Certifying the spin gap of the anion of 2-pyridone in the Hubbard model

The neutral parent is C₅H₅NO, with the SMILES O=C1C=CC=CN1. Its seven heavy atoms, numbered in that order, have one π orbital each, and the seven bonds are 1–2–…–7 and 2–7. The Hamiltonian is H = −t Σ hᵢⱼ + Σ εᵢnᵢ + U Σ nᵢ↑nᵢ↓, where hᵢⱼ = Σσ (c†ᵢσ cⱼσ + h.c.) hops along a bond. Here t = 1 and U = 1, so energies are in units of t. The site energy εᵢ is −1 on oxygen 1, −2 on nitrogen 7, and 0 elsewhere.

For nine π electrons in this finite lattice model, E(S) is the lowest energy with total spin S. Which spin lies lowest, and by how much?

Bounds are rounded outwards (lower ones down, upper ones up). Gaps and percentages come from the rounded numbers.

The Hückel levels are −2.918, −1.618, −1.474, −0.645, 0.618, 1.140 and 1.897, so nine free electrons leave an open shell, with one in the orbital at 0.618. Atom by atom, the frontier orbital is (0.21, −0.34, −0.34, 0.55, 0, −0.55, 0.34) at 0.618.

S | multiplets | free electrons | E(S) ≤ (numerical eigenvector)
1/2 | 490 | −12.69 | −9.760
3/2 | 224 | −10.91 | −8.320
5/2 | 21 | −7.54 | −5.535

The trial states suggest Δ = E(3/2) − E(1/2) ≈ 1.440, but a positive lower bound on Δ needs a lower bound on E(3/2) above −9.760. We minimize ⟨H⟩ over moments for which ⟨A†B⟩ is a positive semidefinite matrix, and verify the dual solution in interval arithmetic. The sector enters as ⟨A†Z⟩ = 0 for Z = Σnᵢ − 9 and the total Sᶻ − S and S⁺, which annihilate a multiplet's top state. Operators that lead to an impossible sector are set to annihilate the state. Rung 0 draws A and B from 1, cᵢσ, nᵢ, nᵢ↑nᵢ↓, cᵢ↑cᵢ↓ and the spins Sᵢ, and each later rung adds a family, all together with adjoints, spin-rotated images and i ↔ j.

rung | added | moments | seconds | E(1/2) ≥ | E(3/2) ≥ | Δ ≥ | Δ ≤
0 | – | 294 and 294 | 0.2 | −10.677 | −8.907 | 0.853 | 2.357
1 | nᵢ↓cᵢ↑ on the 7 atoms | 420 and 420 | 0.3 | −9.840 | −8.378 | 1.382 | 1.520
2 | Sᶻᵢcⱼ↑ + S⁻ᵢcⱼ↓ on the 7 bonds | 876 and 876 | 2.2 | −9.791 | −8.346 | 1.414 | 1.471
3 | Sᶻᵢcₖ↑ + S⁻ᵢcₖ↓ on the 8 pairs i, k two bonds apart | 1779 and 1779 | 12 | −9.779 | −8.339 | 1.421 | 1.459
4 | c†ⱼ↓cᵢ↑cᵢ↓ on the 7 bonds | 2682 and 2682 | 26 | −9.775 | −8.334 | 1.426 | 1.455
5 | c†c and cc on all 21 pairs (the D, Q and G conditions) | 3835 and 3835 | 88 | −9.763 | −8.321 | 1.439 | 1.443

Rung 0 is the first to prove Δ > 0, and the last bracket is 0.28% as wide as the expected gap. For the other spins, a certified diagonalization gives E(5/2) ≥ −5.536. So the ground state is a doublet, and these bounds put every other spin at least 1.439 higher. Here the sectors are small enough for verified Cholesky factorizations of H − E. With the numerical eigenvectors they give −9.7603 ≤ E(1/2) ≤ −9.7602 and −8.3210 ≤ E(3/2) ≤ −8.3209, so 1.4392 ≤ Δ ≤ 1.4394. The differences of each rung's two lower bounds, 1.462, 1.445, 1.440, 1.441 and 1.442 from rung 1 on, are only estimates. At rung 3, a rotation-invariant mixture with only ⟨S²⟩ ≥ 15/4 has 827 moments and gives E(3/2) ≥ −9.484, a loss of 1.145. Keeping Sᶻ = 3/2 but dropping the condition on S⁺ gives −8.339, with no loss at these digits.

Some uncertified moments at rung 5, beside the trial states', are:

moment | S = 1/2, optimum | S = 1/2, trial | S = 3/2, optimum | S = 3/2, trial
⟨Sᶻ₁⟩ | 0.022 | 0.022 | 0.238 | 0.238
⟨Sᶻ₂⟩ | 0.047 | 0.047 | 0.216 | 0.216
⟨Sᶻ₃⟩ | 0.056 | 0.056 | 0.237 | 0.237
⟨Sᶻ₄⟩ | 0.163 | 0.163 | 0.169 | 0.169
⟨Sᶻ₅⟩ | −0.027 | −0.027 | 0.235 | 0.235
⟨Sᶻ₆⟩ | 0.174 | 0.174 | 0.330 | 0.330
⟨Sᶻ₇⟩ | 0.065 | 0.065 | 0.075 | 0.075
⟨h₁₂⟩ | 1.067 | 1.067 | 0.908 | 0.908
⟨h₂₃⟩ | 1.327 | 1.329 | 0.820 | 0.820
⟨h₂₇⟩ | 0.680 | 0.680 | 0.583 | 0.583
⟨h₃₄⟩ | 1.034 | 1.033 | 1.042 | 1.042
⟨h₄₅⟩ | 1.185 | 1.186 | 1.092 | 1.092
⟨h₅₆⟩ | 1.426 | 1.427 | 0.662 | 0.662
⟨h₆₇⟩ | 0.603 | 0.602 | 0.756 | 0.756
electrons per orbital at −1.474 | 1.989 | 1.989 | 1.989 | 1.989
electrons per orbital at −0.645 | 1.987 | 1.988 | 1.009 | 1.009
electrons per orbital at 0.618 | 0.999 | 1.000 | 1.001 | 1.001
electrons per orbital at 1.140 | 0.023 | 0.021 | 0.997 | 0.997
electrons per orbital at 1.897 | 0.014 | 0.013 | 0.015 | 0.015